Bounds on the charge gap of a C₁₂H₁₂ non-Kekulé diradical with one square in the Hubbard model

The molecule is C₁₂H₁₂, with the SMILES [CH2]C=C(C=C)C1=CC=C1C([CH2])=C. Its 12 carbons, numbered in that order, have one π orbital each, and the 12 bonds are 1–2–3–4–5, 6–7–8–9–10–11, 3–6, 6–9 and 10–12. The Hamiltonian is H = −t Σ hᵢⱼ + U Σ nᵢ↑nᵢ↓, where hᵢⱼ = Σσ (c†ᵢσ cⱼσ + h.c.) hops along a bond. Here t = 1 and U = 8, so energies are in units of t.

E(N) is the lowest energy of this finite lattice model with N π electrons and any spin. We bound Δ = E(13) + E(11) − 2E(12), the model's ionization energy less its electron affinity.

Bounds are rounded outwards (lower ones down, upper ones up). Differences and percentages come from the printed numbers.

The Hückel levels are ±2.3970, ±1.7967, ±1.3722, ±1, ±0.3784 and 0 (twice), so 12 free electrons leave an open shell, with two in the two orbitals at 0. The graph is bipartite, so particle–hole symmetry gives E(13) = E(11) + 8.

energy | N = 11 | N = 12 | N = 13 | second difference
free electrons | −13.8886 | −13.8886 | −13.8886 | 0.0000
least interaction energy | 0 | 0 | 8 | 8
best determinant found (upper bounds) | −4.001 | −2.923 | 3.999 | 5.844
Lanczos vector (upper bounds) | −5.406 | −3.789 | 2.594 | 4.766

The Lanczos vectors have spins 1/2, 1 and 1/2. To prove Δ > 0, lower bounds on E(11) and E(13) must add up to more than 2×(−3.789) = −7.578. For each N we minimize ⟨H⟩ over moments for which ⟨A†B⟩ is a positive semidefinite matrix and ⟨A†(Σnᵢ − N)⟩ = 0, averaging over the four permutations of the atoms that preserve H, and verify the dual solution in interval arithmetic. For N = 11 and 13 every multiplet has a member with total Sᶻ = ½, so that is fixed too. Rung 0 draws A and B from 1, cᵢσ, nᵢ, nᵢ↑nᵢ↓, cᵢ↑cᵢ↓ and the spins Sᵢ, and each later rung adds a family, all together with adjoints, spin-rotated images and i ↔ j.

rung | added | most moments | seconds | E(11) ≥ | E(12) ≥ | E(13) ≥ | Δ ≥ | Δ ≤
0 | – | 538 | 0.9 | −13.889 | −13.889 | −5.889 | −12.200 | 24.966
1 | nᵢ↓cᵢ↑ on the 12 atoms | 772 | 0.9 | −7.279 | −5.015 | 0.721 | 1.020 | 7.218
2 | Sᶻᵢcⱼ↑ + S⁻ᵢcⱼ↓ on the 12 bonds | 1643 | 6.1 | −6.339 | −4.311 | 1.661 | 2.900 | 5.810
3 | Sᶻᵢcₖ↑ + S⁻ᵢcₖ↓ on the 14 pairs i, k two bonds apart | 3308 | 33 | −6.044 | −3.985 | 1.956 | 3.490 | 5.158
4 | c†ᵢσ cⱼσ′ and cᵢσ cⱼσ′ on the 12 bonds | 4335 | 74 | −6.022 | −3.983 | 1.978 | 3.534 | 5.154

Rung 1 is the first to prove Δ > 0. By the last, 12 electrons are favoured over both 11 and 13 for every chemical potential between −3.789 + 6.022 = 2.233 and 1.978 + 3.789 = 5.767. Rung 2 shows that the determinants' 5.844 is too high. The last brackets on the three energies are 0.616, 0.194 and 0.616 wide, which makes that on Δ 1.620 wide, or 34% of the trial states' |Δ|.

Rung 2 gives these bounds when it is told less about the sector.

rung 2 with | E(11) ≥ | E(12) ≥ | E(13) ≥ | Δ ≥ | Δ ≤
no condition on Sᶻ | −6.362 | −4.311 | 1.638 | 2.854 | 5.810
only ⟨Σnᵢ⟩ = N | −6.362 | −4.311 | 1.638 | 2.854 | 5.810

These are some of the last rung's uncertified moments, with the symmetry-averaged trial states' in brackets.

moment | N = 11 | N = 12 | N = 13
⟨n₁⟩ | 0.963 (0.944) | 1.000 (1.000) | 1.037 (1.056)
⟨n₂⟩ | 0.925 (0.897) | 1.000 (1.000) | 1.075 (1.103)
⟨n₃⟩ | 0.843 (0.750) | 1.000 (1.000) | 1.157 (1.250)
⟨n₆⟩ | 0.868 (0.815) | 1.000 (1.000) | 1.132 (1.185)
⟨n₇⟩ | 0.928 (0.965) | 1.000 (1.000) | 1.072 (1.035)
⟨n₈⟩ | 0.923 (0.961) | 1.000 (1.000) | 1.077 (1.039)
⟨n₉⟩ | 0.871 (0.896) | 1.000 (1.000) | 1.129 (1.104)
Σ⟨nᵢ↑nᵢ↓⟩ | 0.327 (0.342) | 0.433 (0.411) | 1.327 (1.342)

For other values of U rung 2 gives:

U | E(11) | E(12) | E(13) | Δ ≥ | trial Δ | Δ ≤
1 | [−11.809, −11.670] | [−11.484, −11.379] | [−10.809, −10.670] | 0.140 | 0.418 | 0.628
2 | [−10.316, −9.914] | [−9.591, −9.330] | [−8.316, −7.914] | 0.028 | 0.832 | 1.354
4 | [−8.335, −7.603] | [−6.985, −6.485] | [−4.335, −3.603] | 0.300 | 1.764 | 2.764
16 | [−4.876, −3.910] | [−2.339, −2.000] | [11.124, 12.090] | 10.248 | 12.180 | 12.858